Using the spin of an open shell in a 2-RDM bound: 6 electrons in 6 orbitals of triplet cyanocarbene with its C2–C3–H angle at 155°

Triplet cyanocarbene (C₂HN, SMILES N#C[CH], with its heavy atoms numbered from the left), with its C2–C3–H angle set to 155°. It lies in the xy plane. Bond lengths in Å: N–C2 1.20; C3–H 1.05. We keep 6 electrons in 6 localized ROHF/6-31G* orbitals of the triplet, and freeze the other 14. Filled in the mean field: 1 = σ(C3–H), 2 = π(N–C2). Half filled: 3 = p(N) − p(C3), 4 = pz(N) − pz(C3). Empty: 5 = π*(N–C2), 6 = σ*(C3–H).

H = Σ h_pq E_pq + ½ Σ (pq|rs)(E_pq E_rs − δ_qr E_ps), where E_pq = a_p†a_q + b_p†b_q, and a and b annihilate up and down electrons. Our bounds are for this finite model, defined by these rounded integrals, with h_pq = h_qp, (pq|rs) = (qp|rs) = (rs|pq) and all others zero. Repulsion integrals under 8 were replaced by their mean field. All energies are in millihartree.
h11 = −2808, h22 = −2078, h33 = −2271, h44 = −2285, h55 = −1698, h66 = −1788, h12 = −9, h13 = −26, h15 = −34, h16 = −257, h23 = 215, h25 = 73, h26 = −16, h35 = 151, h36 = 5, h56 = 49
(11|11) = 711, (11|22) = 234, (11|33) = 441, (11|44) = 427, (11|55) = 268, (11|66) = 661, (22|22) = 486, (22|33) = 327, (22|44) = 326, (22|55) = 490, (22|66) = 228, (33|33) = 494, (33|44) = 426, (33|55) = 357, (33|66) = 420, (44|44) = 456, (44|55) = 351, (44|66) = 407, (55|55) = 522, (55|66) = 260, (66|66) = 677
(13|13) = 40, (14|14) = 38, (15|15) = 11, (16|16) = 154, (23|23) = 69, (25|25) = 124, (34|34) = 24, (35|35) = 72, (36|36) = 25, (46|46) = 22
(11|13) = −10, (11|15) = 27, (11|16) = 22, (11|23) = −82, (11|25) = −16, (11|26) = 13, (11|35) = −99, (11|36) = 23, (11|56) = 15, (22|16) = 38, (22|23) = 55, (22|25) = −9, (22|26) = −11, (22|35) = 60, (22|36) = −21, (33|13) = 27, (33|16) = 92, (33|23) = −68, (33|35) = −75, (44|13) = 8, (44|16) = 90, (44|23) = −45, (44|35) = −46, (44|56) = 11, (55|15) = −8, (55|16) = 48, (55|23) = 41, (55|25) = −20, (55|26) = −9, (55|35) = 51, (55|36) = −19, (66|13) = −16, (66|15) = 26, (66|16) = −21, (66|23) = −78, (66|25) = −17, (66|26) = 15, (66|35) = −92, (66|36) = 22, (66|56) = 14
(12|13) = −9, (13|15) = −18, (13|16) = 16, (13|35) = −12, (13|36) = 21, (13|56) = −10, (14|34) = 9, (14|46) = 25, (15|36) = −8, (16|23) = −24, (16|35) = −28, (16|36) = −18, (16|56) = 12, (23|25) = 48, (23|26) = −10, (23|35) = 62, (25|35) = 33, (25|56) = −9, (26|35) = −8, (35|36) = −9, (36|56) = −10

How cheaply can we narrow the window on the energy E of the lowest triplet, and how much comes from its spin alone? The variational 2-RDM (two-electron reduced density matrix) lower bound, or bootstrap, is a semidefinite program. Its unknowns are the one- and two-body moments (expectation values), and it minimizes ⟨H⟩ under conditions that the true state meets. The moments that it finds, the minimizer, need not be those of any state. They can be taken real, and averaged over spin rotations and the changes of orbitals' signs that leave H unchanged. For an open shell, averaging over rotations makes the program smaller but the bound weaker. We start with the sum rules ⟨N⟩ = 6, ⟨E_pq N⟩ = 6⟨E_pq⟩ and ⟨S²⟩ = 2, and with ⟨O†O⟩ ≥ 0 for every O that removes two electrons (the P condition), adds two (Q) or moves one (G). Our plan from the start is to take the state with Sz = S in place of the average over rotations. In the first step we compare that with some cheap conditions, and then we set a target for the gap. At each later step we try further conditions, going on to larger ones, up to a limit, if none gains much. We shortlist them by their results, and from that list keep the cheapest that meets the target, or else the cheapest that gains at least half as much as the best.

For orbital 1, say, α1 = a1†a1, β1 = b1†b1, α1′ = 1 − α1, n1 = E11, m1 = 2 − n1, q1 = n1 − 1, S1 is its spin, and z1, s1 and d1 project on zero, single and double occupation. A configuration lists the number of electrons in each orbital. The upper bound comes from a trial state, here the lowest triplet eigenvector, at −8951.270. Its main configurations, with their weights rounded down, are 221100 92.0%, 211110 3.3%, 201120 1.6%, 212100 0.98%, 021102 0.60%, 202110 0.36%. Numbers are computed in floating point unless they are called proved. Proved bounds are rounded outwards. Unproved energies and gains can be off by 1 in their last digit, as we round them so that they add up. Working uses the printed numbers, an expectation value given without working uses the unrounded moments, and a 0 may be a small number rounded.

Step 1. P, Q and G give −8960.911, which leaves a gap of 9.641. We show a few of the moments, rounded, in units of 10⁻⁴. We mostly pick ones that differ a lot from the trial state's, or that a test below depends on.
moment | meaning | trial state | minimizer
d5 | π*(N–C2) doubly occupied | 180 | 319
z2 | π(N–C2) empty | 209 | 319
m1m2 | holes in σ(C3–H) times holes in π(N–C2) | 20 | 216
S2·S4 | spin correlation of π(N–C2) and orbital 4 | 77 | 211
S4·S5 | spin correlation of orbital 4 and π*(N–C2) | 56 | 176
E61 | an electron from σ(C3–H) to σ*(C3–H) | −116 | −120
E52² | a pair from π(N–C2) to π*(N–C2) | −2512 | −2960
Against the trial state, the minimizer changes the terms of H that move no electrons by +13.33. Among the others, it saves most on moving a pair from π(N–C2) to π*(N–C2) (−5.55), then an electron from σ(C3–H) to σ*(C3–H) (−3.37), then a pair from σ(C3–H) to σ*(C3–H) (−3.15).

In this step we search separately for inequalities that involve the total spin, and reserve up to two numbered tests for them, even if other kinds of test promise more. To find the other numbered tests, we scan thousands of simple inequalities at the minimizer, and pick a few that it breaks, favouring short ones with a large estimated gain.

(1) Let T = S1 + S4, the spin of σ(C3–H) and orbital 4, and R = S − T. They must couple to spin 1, so T·S = ½(S² + T² − R²) is 0 if T² = 0, and otherwise has these ranges: T² = ¾, −½ to 1; T² = 2, −1 to 2. So 4 T² − 3 T·S ≥ 0.
⟨T²⟩ = ⟨¾ s1 + ¾ s4 + 2 S1·S4⟩ = ¾(7) + ¾(9999) + 2(9) = 7522.5
⟨T·R⟩ = ⟨S1·S2 + S1·S3 + S1·S5 + S1·S6 + S2·S4 + S3·S4 + S4·S5 + S4·S6⟩ = 2 + (−21) + 4 + 0 + 211 + 2430 + 176 + (−2) = 2800
With T·S = T² + T·R, ⟨4 T² − 3 T·S⟩ = ⟨T² − 3 T·R⟩ = 7522.5 − 3(2800) = −877.5, which is impossible. The trial state gives 84.

(2) While orbital 4 holds one electron, the other orbitals have spin ½ or 3/2, to make 1 in all. Then S4·S = ½(S² + S4² − (S − S4)²) is 1 or −½. So S4·S ≤ s4.
⟨S4·S⟩ = ⟨¾ s4 + S1·S4 + S2·S4 + S3·S4 + S4·S5 + S4·S6⟩ = ¾(9999) + 9 + 211 + 2430 + 176 + (−2) ≈ 10323
⟨s4 − S4·S⟩ = 9999 − 10323 = −324, which is impossible. The trial state gives 23.7.

(3) The spin of orbital 4 can couple to π(N–C2) only while that holds one electron, and S2·S4 is −¾ in a singlet and ¼ in a triplet. So S2·S4 ≤ ¼ s2.
⟨¼ s2 − S2·S4⟩ = ¼(306) − 211 = −134.5, which is impossible. The trial state gives 36.

Erdahl's T1 condition is ⟨O†O + OO†⟩ ≥ 0 for any sum O of products of three annihilators. The three-body terms cancel. T2 is like T1, but for products of a creator followed by two annihilators. Three sets in braces give the orbitals for each of O's three factors. Doublet or quartet limits O to that spin. We can ask that a few orbitals have a positive reduced density matrix, with only the electron numbers and spins that the other orbitals can complete. Its higher moments are new unknowns, shared with any other condition on those orbitals.
A condition's cost is its number of Lagrange multipliers: one for an equation or inequality, and r(r + 1)/2 for each spin block with r rows, which makes 2034 for P, Q and G. Its least eigenvalue is that of its matrix at the current minimizer, in the moments' units, with a row for each distinct product of operators. Its gain is the rise in the bound when we add it and solve again. A density matrix has a row for each allowed state. Higher moments are chosen to make the least eigenvalue as large as possible, even where kept conditions share them.
Instead of averaging over rotations, we can take the member |ψ⟩ of the multiplet with Sz = S. Its up and down moments are then separate unknowns, the sum rules say that N↑ − 4, N↓ − 2 and S₊ = Σ a_p†b_p annihilate it, and each block has one change in Sz instead of one spin.
To search for good orbitals for a type of condition, we estimate the gains of many choices, solve with up to three of the most promising, and list the best. Other candidates may just take the orbitals of a numbered test. In all we solve with 14 conditions, and list 9.
condition | cost | least eigenvalue | gain
(2) alone | 1 | – | 1.529
(1) alone | 1 | – | 1.382
(2) for every choice of orbitals | 6 | – | 1.536
(3) for every choice of orbitals | 30 | – | 0.932
T2 on {4}†{2,5}{2,3,5} | 42 | −192 | 1.831
density matrix of {2,3,5} | 103 | −11 | 2.389
doublet T1 on {4}{1,5,6}{1,2,3,5,6} | 231 | −188 | 2.444
T1 on {1,6}{1,3,6}{2,3,4,5,6} | 583 | −60 | 3.472
P, Q and G for Sz = S | 5772 | – | 7.995
Taking Sz = S gains most in this table, but we put a low cap on the others' cost. Adding all of T1 instead would gain 7.942 at a cost of 2695. As planned, we take Sz = S from now on, and the gap falls to 1.646. We set a target of 0.2.

Step 2. The unit is now 10⁻⁵.
moment | meaning | trial state | minimizer
m1m2 | holes in σ(C3–H) times holes in π(N–C2) | 199 | 849
n5n6 | electrons in π*(N–C2) times electrons in σ*(C3–H) | 191 | 782
α2 − β2 | spin density of π(N–C2) | 3437 | 3619
α3 − β3 | spin density of orbital 3 | 93704 | 93526
E61² | a pair from σ(C3–H) to σ*(C3–H) | −15959 | −16410

The negative eigenvalues of the whole T1 matrix, over spin orbitals, add up to −4336 in those units, with most weight on products of the orbitals 136 (11%), 156 (7%), 235 (6%) and 166 (6%). Those of T2 add up to −20614, led by 3†16 (5%), 1†16 (4%), 6†16 (4%) and 5†16 (4%).

Spin-resolved P, Q and G count only the part of O|ψ⟩ whose spin equals its Sz = M ≥ 0. With O′ = [S₊, O] and O″ = [S₊, O′], its squared norm is ⟨O†O⟩ − ⟨O′†O′⟩/(2M + 2) + ⟨O″†O″⟩/(2(2M + 2)(2M + 3)).
(4) O = 10 a1a6 + a1a5 leads to M = 0, and has O′ = a5b1 + b5a1 + 10 a6b1 + 10 b6a1 and O″ = −2 b5b1 − 20 b6b1.
⟨O†O⟩ = ⟨α5 + 100 α6 − α1′α5 − 100 α1′α6 + 20 a6†a5 − 20 a6†a5α1′⟩ = 5324 + 100(1068) − 281 − 100(859) + 20(−620) − 20(−47) = 14483
⟨O′†O′⟩ = ⟨α5 + β5 + 100 α6 + 100 β6 − β1′α5 − α1′β5 − 2 a1†b5†b1a5 − 100 β1′α6 − 100 α1′β6 − 200 a1†b6†b1a6 + 20 a6†a5 + 20 b6†b5 − 20 a6†b1†b5a1 − 20 a6†a5β1′ − 20 b6†b5α1′ − 20 a1†b6†b1a5⟩ = 5324 + 2575 + 100(1068) + 100(928) − 382 − 92 − 2(−8) − 100(924) − 100(744) − 200(−76) + 20(−620) + 20(−296) − 20(25) − 20(−72) − 20(−18) − 20(33) = 37761
⟨O″†O″⟩ = ⟨4 β5 + 400 β6 − 4 β1′β5 − 400 β1′β6 + 80 b6†b5 − 80 b6†b5β1′⟩ = 4(2575) + 400(928) − 4(116) − 400(897) + 80(−296) − 80(−62) = 3516
So the part with that spin has a squared norm proportional to 12⟨O†O⟩ − 6⟨O′†O′⟩ + ⟨O″†O″⟩ = 12(14483) − 6(37761) + 3516 = −49254, which is impossible. The trial state gives 25129. Mixing in 49254/74383 ≈ 66% of the trial state would repair it, so alone it can close at most that much of the gap.

Braces limit O to some orbitals.
We solve with 12 conditions, and list 8.
condition | cost | least eigenvalue | gain
(4) alone | 1 | – | 0.027
T2 on {4,5} | 116 | −14 | 0.001
T2 on {1,2,3,5}†{1}{6} | 176 | −30 | 0.008
T1 on {3}{1,3,5}{3,5,6} | 194 | −102 | 0.130
T1 on {1,3,5,6} | 620 | −213 | 0.872
spin-resolved P | 906 | −72 | 0.103
spin-resolved Q | 906 | −52 | 0.053
spin-resolved G | 3960 | −296 | 0.331
We keep T1 on {1,3,5,6}, and the gap falls to 0.774.

Step 3.
moment | meaning | trial state | minimizer
m2n6 | holes in π(N–C2) times electrons in σ*(C3–H) | 289 | 964
q4n5 | excess electrons in orbital 4 times electrons in π*(N–C2) | 0 | −102
α2 − β2 | spin density of π(N–C2) | 3437 | 3514
α4 − β4 | spin density of orbital 4 | 99763 | 99674
E61 | an electron from σ(C3–H) to σ*(C3–H) | −1163 | −1154

The negative eigenvalues of T1 add up to −2533, led by 256 (9%), 126 (9%), 136 (6%) and 123 (5%). Those of T2 add up to −11290, led by 1†16 (3%), 6†16 (3%), 1†25 (3%) and 5†16 (2%).

(5) X = α4 + β4 + α5 − 1 takes integer values, so X(X − 1) ≥ 0.
⟨½X(X − 1)⟩ = ⟨1 − α4 − β4 − α5 + α4β4 + α4α5 + β4α5⟩ = 100000 − 99833 − 159 − 5216 + 13 + 5080 + 71 = −44, which is impossible. The trial state gives 0.

T2′ extends T2 by letting each of its two squares add its own single annihilators, on any of the same orbitals, to O.
We solve with 20 conditions, and list 12. From a long list like this one we also drop some at random, but never the best of all.
condition | cost | least eigenvalue | gain
density matrix of {4,5} | 26 | – | 0.021
T2 on {2,4} | 116 | −44 | 0.021
T2 on {4}†{2,3,5,6}{2,3,5,6} | 548 | −106 | 0.091
T1 on {1,2,3,6} | 620 | −108 | 0.112
density matrices of {1,2,4}, {2,3,4}, {2,4,5} and {2,4,6} | 820 | – | 0.050
spin-resolved Q | 906 | −11 | 0.007
spin-resolved P | 906 | −16 | 0.011
T2 on {4}†{1,3,5,6}{1,2,3,5,6} | 1300 | −106 | 0.148
T1 on {1,2,3,5,6} | 2660 | −163 | 0.611
T2′ on {1,2,3,5,6}†{1,3}{3,6} | 3900 | −61 | 0.063
T2 on {1,2,3,5,6}†{1,3,6}{1,3,6} | 3900 | −119 | 0.151
spin-resolved G | 3960 | −121 | 0.117
We keep T1 on {1,2,3,5,6}, and the gap falls to 0.163.

That meets the target. All three spin-resolved conditions, in place of our additions, would leave 1.279. Leaving out each addition in turn would lose 0.000 and 0.611. So T1 on {1,3,5,6}, the costliest that the target can spare, could now be dropped, which would save 620 and leave a gap of 0.163. For comparison, P, Q and G for Sz = S would leave 0.099 with all of T1 at a cost of 8610, or 0.007 with all of T2′ at a cost of 109632.

For the conditions that we kept, the Lagrange multipliers write H as a constant plus terms with nonnegative expectation values (a sum-of-squares certificate, too long to print). Rounding them and the trial state, checking in exact arithmetic and rounding the result outwards proves −8951.434 ≤ E ≤ −8951.270.
Evaluating the certificate in the trial state shows where the remaining gap is, rounded so as to add up: 0.011 in P, 0.026 in Q, 0.078 in G and 0.048 in T1 on {1,2,3,5,6}. The other condition has under 0.001.